A bound from hypervirial identities for an octic potential in three dimensions

(a) A particle in three dimensions has H = −∇² + V with V = r⁸ + 9r⁶ + 9r⁴ (ħ²/2m = 1). E₀ is its lowest energy with angular momentum ℓ = 1. Bound E₀ from below using only the relations between the moments of an eigenstate.
(b) As in (a), with V = 9r⁸ + 9r⁶ + 9r⁴.

Bounds are rounded outwards (lower ones down, upper ones up). Gaps and percentages come from the rounded numbers as printed.

(a) Writing ψ = rYf(r), with Y a spherical harmonic, makes f a radial function in 5 dimensions, with ∇²f = f″ + 4f′/r and weight r⁴.

In an eigenstate the commutator of H with rⁿ⁺¹ d/dr averages to zero. Eliminating f′² by the equation of motion leaves E⟨rⁿ⟩ = ⟨rⁿV + rⁿ⁺¹V′/(2n + 2)⟩ − (n(n − 3)(n + 3)/(4(n + 1)))⟨rⁿ⁻²⟩. A combination of these reads E⟨w⟩ = ⟨wU⟩, and if its weight w(r) is positive then E ≥ inf U.

Here
  n = 2: E⟨r²⟩ = ⟨7r¹⁰/3 + 18r⁸ + 15r⁶ + 5/6⟩
The weight w = r² gives wU = 7r¹⁰/3 + 18r⁸ + 15r⁶ + 5/6, and
  r²(U − 3059/768) = 7r¹⁰/3 + 18r⁸ + 15r⁶ − 3059r²/768 + 5/6 = (r² − 1/4)²(7r⁶/3 + 115r⁴/6 + 391r²/16 + 529/48) + 37/256 ≥ 0
so E₀ ≥ 3059/768 > 3.98.

Add
  n = 4: E⟨r⁴⟩ = ⟨9r¹²/5 + 72r¹⁰/5 + 63r⁸/5 − 7r²/5⟩
  n = 6: E⟨r⁶⟩ = ⟨11r¹⁴/7 + 90r¹²/7 + 81r¹⁰/7 − 81r⁴/14⟩
The weight w = r⁶ − 7r⁴/4 + 7r²/8 = r²(r² − 7/8)² + 7r²/64 gives wU = 11r¹⁴/7 + 1359r¹²/140 − 9733r¹⁰/840 − 63r⁸/10 + 105r⁶/8 − 81r⁴/14 + 49r²/20 + 35/48, and
  r²(8r⁴ − 14r² + 7)(U − 9) = 88r¹⁴/7 + 2718r¹²/35 − 9733r¹⁰/105 − 252r⁸/5 + 33r⁶ + 558r⁴/7 − 217r²/5 + 35/6 = (r² − 1)²[(r² − 1/4)²(88r⁶/7 + 3818r⁴/35 + 29257r²/210 + 9619/168) + 16(r² − 3/8)² + 629r²/3360 + 13/2688] + 517r¹⁰/35 + 1577r⁸/210 ≥ 0
so E₀ ≥ 9.

Upper bound. The mean energy of any trial state is at least E₀. The state f = e^(−ar²/2) has ⟨rⁿ⁺²⟩/⟨rⁿ⟩ = (n + 5)/(2a), and kinetic energy 5a/2. So ⟨H⟩ = 5a/2 + 3465/(16a⁴) + 2835/(8a³) + 315/(4a²), which has a minimum near a = 5.36, and a = 5 gives E₀ ≤ 25/2 + 693/2000 + 567/200 + 63/20 = 37663/2000 < 18.84.

A more flexible state does better. Take f = (1 + 5r²/2)φ with φ = e^(−15r²/4), so that f′/φ = −75r³/4 − 5r/2. Averaging over the normalized φ², ⟨rⁿ⁺²⟩/⟨rⁿ⟩ = (n + 5)/15, so ⟨r²⟩ = 1/3, ⟨r⁴⟩ = 7/45, ⟨r⁶⟩ = 7/75, ⟨r⁸⟩ = 77/1125, ⟨r¹⁰⟩ = 1001/16875 and ⟨r¹²⟩ = 1001/16875. Then
  norm = ⟨25r⁴/4 + 5r² + 1⟩ = 35/36 + 5/3 + 1 = 131/36
  kinetic = ⟨5625r⁶/16 + 375r⁴/4 + 25r²/4⟩ = 525/16 + 175/12 + 25/12 = 2375/48
  potential = ⟨25r¹²/4 + 245r¹⁰/4 + 409r⁸/4 + 54r⁶ + 9r⁴⟩ = 1001/2700 + 49049/13500 + 31493/4500 + 126/25 + 7/5 = 78491/4500
and E₀ ≤ (2375/48 + 78491/4500)/(131/36) < 18.40.

So 9.00 ≤ E₀ ≤ 18.40, a gap of 51% of the height above the bottom of the well. Numerically (uncertified) E₀ ≈ 18.294. On the same scale the lower bounds 3.98 and 9.00 miss it by 78% and 51%, and the upper bounds 18.84 and 18.40 by 3.0% and 0.58%.

(b) Here
  n = 2: E⟨r²⟩ = ⟨21r¹⁰ + 18r⁸ + 15r⁶ + 5/6⟩
The weight w = r² gives wU = 21r¹⁰ + 18r⁸ + 15r⁶ + 5/6, and
  r²(U − 13/3) = 21r¹⁰ + 18r⁸ + 15r⁶ − 13r²/3 + 5/6 = (r² − 1/4)²(21r⁶ + 57r⁴/2 + 447r²/16 + 195/16) + 11r²/768 + 55/768 ≥ 0
so E₀ ≥ 13/3 > 4.33.

Add
  n = 4: E⟨r⁴⟩ = ⟨81r¹²/5 + 72r¹⁰/5 + 63r⁸/5 − 7r²/5⟩
  n = 6: E⟨r⁶⟩ = ⟨99r¹⁴/7 + 90r¹²/7 + 81r¹⁰/7 − 81r⁴/14⟩
The weight w = r⁶ − 3r⁴/2 + 3r²/5 = r²(r² − 3/4)² + 3r²/80 gives wU = 99r¹⁴/7 − 801r¹²/70 + 18r¹⁰/7 − 81r⁸/10 + 9r⁶ − 81r⁴/14 + 21r²/10 + 1/2, and
  r²(10r⁴ − 15r² + 6)(U − 21/2) = 990r¹⁴/7 − 801r¹²/7 + 180r¹⁰/7 − 81r⁸ − 15r⁶ + 1395r⁴/14 − 42r² + 5 = (r² − 1/4)²[r²(r² − 3/4)²(990r⁴/7 + 1179r²/7 + 4707/28) + (4293/56)(r² − 1)² + 3309r²/896 + 111/224] + 285r²/14336 + 91/512 ≥ 0
so E₀ ≥ 21/2 = 10.5.

Upper bound. The state f = e^(−ar²/2) has ⟨rⁿ⁺²⟩/⟨rⁿ⟩ = (n + 5)/(2a), and kinetic energy 5a/2. So ⟨H⟩ = 5a/2 + 31185/(16a⁴) + 2835/(8a³) + 315/(4a²), which has a minimum near a = 6.03, and a = 6 gives E₀ ≤ 15 + 385/256 + 105/64 + 35/16 = 5205/256 < 20.34.

So 10.50 ≤ E₀ ≤ 20.34, a gap of 50% of the height above the bottom of the well. Numerically (uncertified) E₀ ≈ 19.682. On the same scale the lower bounds 4.33 and 10.50 miss it by 78% and 47%, and the upper by 3.3%.